Sums of squares for a spin-½ chain with XXX, ZZZ and XX terms

Each site n ∈ ℤ has a spin ½, with Pauli matrices Xₙ, Yₙ, Zₙ, and

H = Σₙ [XₙXₙ₊₁Xₙ₊₂ − 1.5 ZₙZₙ₊₁Zₙ₊₂ + 0.25 XₙXₙ₊₁].

Bound the ground-state energy per site, e, by writing H as a constant plus squares.

Bounds are rounded outwards (lower ones down, upper ones up), but values after ≈ are rounded to the nearest. Gaps come from the printed numbers.

Term by term, e ≥ −2.75. Anticommuting terms do better: (X₁X₂X₃ − 1.5Z₁Z₂Z₃)² = 3.25, which leaves 0.25X₁X₂, so e ≥ −√3.25 − 0.25 ≥ −2.053.

A square A†A has a nonnegative mean, and a Pauli string's lies in [−1, 1]. Write ≃ for equality once summed over translates.
A = 11 − X₃ + 2X₃X₄ − 9Z₁Z₂Z₃ + 6X₃X₄X₅ has A†A = 243 − 22X₃ − 4X₄ + 24X₅ + 44X₃X₄ − 12X₄X₅ − 198Z₁Z₂Z₃ + 132X₃X₄X₅ ≃ 243 − 2X₁ + 32X₁X₂ + 132X₁X₂X₃ − 198Z₁Z₂Z₃.
The summand of H is then ≃ (1/132) A†A − 81/44 + (1/66) X₁ + (1/132) X₁X₂, so e ≥ −81/44 − 1/66 − 1/132 = −41/22 ≈ −1.8636.

Matrix-product states of bond dimension χ give e ≤ −1.574 (χ = 2), −1.632 (χ = 4) and −1.633 (χ = 8 to 32). The best product state found has −1.500, which puts the correlation energy at about 0.133. Gaps to −1.633 below are fractions of that.

A semidefinite program finds the best squares built from all strings, of limited length, in a window of sites, with leftover terms of H bounded by their size:

most factors | most sites spanned | window | strings | e ≥ | gap | time
1 | 1 | 4 | 13 | −2.75 | 840% | 0.02 s
1 | 1 | 12 | 37 | −2.75 | 840% | 0.02 s
2 | 2 | 4 | 40 | −2.507 | 657% | 0.03 s
2 | 2 | 10 | 112 | −2.50001 | 652% | 0.06 s
2 | 3 | 6 | 100 | −1.830 | 148% | 0.06 s
3 | 3 | 4 | 112 | −1.8632 | 173% | 0.05 s
3 | 3 | 6 | 208 | −1.827 | 146% | 0.2 s
2 | 3 | 10 | 184 | −1.792 | 120% | 0.2 s
3 | 3 | 8 | 304 | −1.735 | 77% | 0.8 s
3 | 3 | 12 | 496 | −1.717 | 63% | 6 s
3 | 4 | 6 | 397 | −1.827 | 146% | 0.6 s
4 | 4 | 6 | 640 | −1.827 | 146% | 2 s

So −1.717 ≤ e ≤ −1.633. The lower bound comes from the row (3, 3, 12), by a separate certificate that is not printed. The row (2, 3, 10) falls from −1.792 to −1.813 when the squares may not use XₙZₙ₊₂ anywhere, −1.813 without ZₙXₙ₊₂, −1.808 without YₙZₙ₊₁, −1.808 without ZₙYₙ₊₁, −1.805 without XₙZₙ₊₁, −1.805 without ZₙXₙ₊₁, −1.805 without YₙXₙ₊₁ and −1.805 without XₙYₙ₊₁. Other strings, which it uses no more than these, were not tested.

uncertified mean | best row's optimum | trial state
XₙXₙ₊₁Xₙ₊₂ | −0.449 | −0.269
ZₙZₙ₊₁Zₙ₊₂ | 0.812 | 0.889
XₙXₙ₊₁ | −0.193 | −0.127
Xₙ | 0.107 | 0.062